Second-order bounds on the quadrupole moment Θ_zz of OF

OF has a bond of 1.35 Å, with z pointing from O to F. Ĥ is the Coulomb Hamiltonian of 9 electrons (8 more are frozen) in 8 orbitals: 1π⁴ 5σ² 2π³ of Hartree–Fock (ROHF) in cc-pVTZ, and the 3 virtual combinations with the largest summed exchange integrals with them. Its rounded integrals define a finite-basis problem, not the continuum one. Energies are in Eh, with totals counted from E(ROHF) = −174.186 Eh. The spin-averaged Fock levels are 1π −0.773/−0.735, 5σ −0.728 (53% on F), 2π −0.560/−0.284, 6σ 0.936 (58% on O) and 1δ 5.849. Percentages are uncertified weights of orbitals on atoms and, below, of vectors in excitations i → a of the ROHF determinant (only the largest are listed).

ψ is the lowest of 588 ²B₂ states (in C₂v), and A is the quadrupole moment Θ_zz, ½Σq(3z² − r²) over all charges q, about the centre of nuclear charge (in ea₀²). Operators are projected on these states. Enclose ⟨A⟩ in ψ with a width quadratic in the error of the trial states φ: configuration interaction truncated by excitation rank. A sharp floor under the second level may be used. Bounds are rounded outwards. Widths are taken from the printed bounds; other table entries, intermediate steps and diagnostics use unrounded values.

As exceptions, shares of the width and ratios quoted in the text come from the printed numbers. The bound s on the sine of φ's angle to ψ is rounded up.

The one-electron matrix of A has the rounded eigenvalues −2.948, −1.783, −1.628, −1.623, −1.263, −1.262, −0.986, −0.968, and the nuclei and frozen electrons add 14.611. Filling the unrounded ones from either end with 5 up spins and 4 down spins gives A₋ = −2.62 ≤ A ≤ A₊ = 4.03. The second ²B₂ level (90% 1π → 2π), rounded down, is β = 0.300. A verified Cholesky factorization of Ĥ − β plus a rank-one term proves that only ψ lies below it (this step needs the whole matrix, and is not timed below). Let E and a be the means in φ, r = (Ĥ − E)φ, σ = ‖r‖ and f = (A − a)φ. By Temple and Eckart, the sine of φ's angle to ψ is at most s = σ/√(σ² + (β − E)²).

For x ⊥ φ, subtracting [Ĥ, |x⟩⟨φ| − |φ⟩⟨x|] from A leaves ⟨A⟩ unchanged since ψ is an eigenstate (the hypervirial theorem). In φ, the mean becomes a′ = a − 2⟨r, x⟩ and the spread ρ = ‖f − Kx‖, where K is Ĥ − E projected off φ. Splitting ψ along and across φ then puts ⟨A⟩ between a′ ∓ 2sρ + s²(A∓ − a′ ∓ 2σ‖x‖), and solving Kx ≈ f removes the term linear in s.

CISDTQ has E = −0.0467 and σ = 0.002604, so s = 0.002604/√(0.002604² + 0.3467²) ≈ 0.00752. It has a = 0.082991, ‖f‖ = 0.4576 and ⟨r, f⟩ = −6.58×10⁻⁷. On f, K has mean 1.4193 and root mean square 1.6333, so the best multiple is x = (1.4193/1.6333²) f = 0.532 f, with ρ = 0.4576×√(1 − (1.4193/1.6333)²) ≈ 0.226. With x minimizing ρ among m vectors f, Kf, …:
m | ms | ρ | ‖x‖ | a′ | 2sρ | lower | upper
0 | – | 0.458 | 0 | 0.082991 | 0.00687 | 0.075 | 0.091
1 | 4 | 0.226 | 0.243 | 0.082992 | 0.00340 | 0.0794 | 0.0867
2 | 8 | 0.176 | 0.289 | 0.082993 | 0.00264 | 0.0801 | 0.0859
4 | 13 | 0.129 | 0.366 | 0.082996 | 0.00193 | 0.0809 | 0.0852
8 | 18 | 0.0363 | 0.606 | 0.082991 | 0.000545 | 0.0822 | 0.0838
16 | 29 | 0.000887 | 0.636 | 0.082991 | 1.33×10⁻⁵ | 0.08282 | 0.08323
32 | 50 | 5.54×10⁻⁷ | 0.636 | 0.082991 | 8.33×10⁻⁹ | 0.08283 | 0.08322

At m = 16 the bounds are 0.082991 − 1.33×10⁻⁵ − 5.64×10⁻⁵×(2.703 + 0.0033) and 0.082991 + 1.33×10⁻⁵ + 5.64×10⁻⁵×(3.947 + 0.0033). The two terms in ρ are then 6.5% of the width, against 86% at m = 0. The last x is 69% 1π → 2π, 24% 5σ → 6σ and 6.1% 1π 5σ → 2π 6σ, and its largest contribution to a′ − a is 3.7×10⁻⁷ (1π³ 2π → 6σ² 1δ²).

Diagonalization gives 0.08299, from which these errors are counted. Each row uses the first m within 15% of its best width, and the last column divides its width by 0.0456, the distance from ROHF's 0.0374 to the uncertified true 0.0830 (A₋ or A₊ marks a bound no better than that):
φ | dimension | σ | s | error of a | of the last a′ | width at m = 0 | m used | lower | upper | relative width
ROHF | 1 | 0.511 | 0.863 | −0.046 | −0.013 | 6.4 | 0 | A₋ | 3.8 | 140
CIS | 6 | 0.511 | 0.863 | −0.046 | −0.013 | 6.4 | 0 | A₋ | 3.8 | 140
CISD | 78 | 0.0631 | 0.180 | −0.0011 | −7.6×10⁻⁵ | 0.55 | 8 | −0.03 | 0.23 | 5.7
CISDT | 246 | 0.0552 | 0.158 | −0.00038 | −1.6×10⁻⁵ | 0.46 | 16 | 0.01 | 0.19 | 3.9
CISDTQ | 460 | 0.00260 | 0.00752 | −4.6×10⁻⁷ | −1.6×10⁻⁸ | 0.016 | 16 | 0.08282 | 0.08323 | 0.0090
CISDTQ5 | 568 | 0.00147 | 0.00426 | −1.1×10⁻⁷ | <10⁻⁸ | 0.0080 | 16 | 0.08293 | 0.08308 | 0.0033

For ROHF and CIS the commutator gains less than 15%. From CIS to CISDTQ5, s falls 200-fold, the plain width 800-fold and the corrected one 43000-fold. The ROHF value, 0.037377, is first excluded by CISDTQ, and CISDTQ5 proves that correlation in this space raises ⟨A⟩ by 0.04555 to 0.04571 ea₀². ⟨A⟩ is positive, as CISDT is the first to prove. Of the uncertified shift, 0.0456, changes of occupation (chiefly 1π −0.012, 5σ −0.021, 2π +0.009, 6σ +0.022 and 1δ +0.003) supply 0.0148. The other 0.0308 is off-diagonal, A_pq times the density matrix, with its largest terms from 1π–2π (2×0.168×0.0637 ≈ 0.021) and 5σ–6σ (2×0.286×0.0164 ≈ 0.0094).

Changing O–F from 1.35 Å, with new orbitals, CISDTQ5 gives:
O–F | ROHF | range | s | m | ρ | a′ | lower | upper
1.20 Å | −0.301 | [−2.99, 3.83] | 0.0024 | 16 | 0.00012 | −0.272854 | −0.272871 | −0.272830
1.60 Å | 0.566 | [−2.12, 4.26] | 0.0088 | 32 | 3.0×10⁻⁶ | 0.61919 | 0.61897 | 0.61947
1.80 Å | 0.922 | [−1.88, 4.49] | 0.014 | 32 | 8.6×10⁻⁶ | 0.9654 | 0.9649 | 0.9661
2.20 Å | 1.412 | [−1.93, 5.49] | 0.023 | 16 | 0.0029 | 1.4223 | 1.4205 | 1.4246

So ⟨A⟩ rises at each step from 1.20 Å to 2.20 Å, and it has opposite signs at 1.20 Å and 1.35 Å.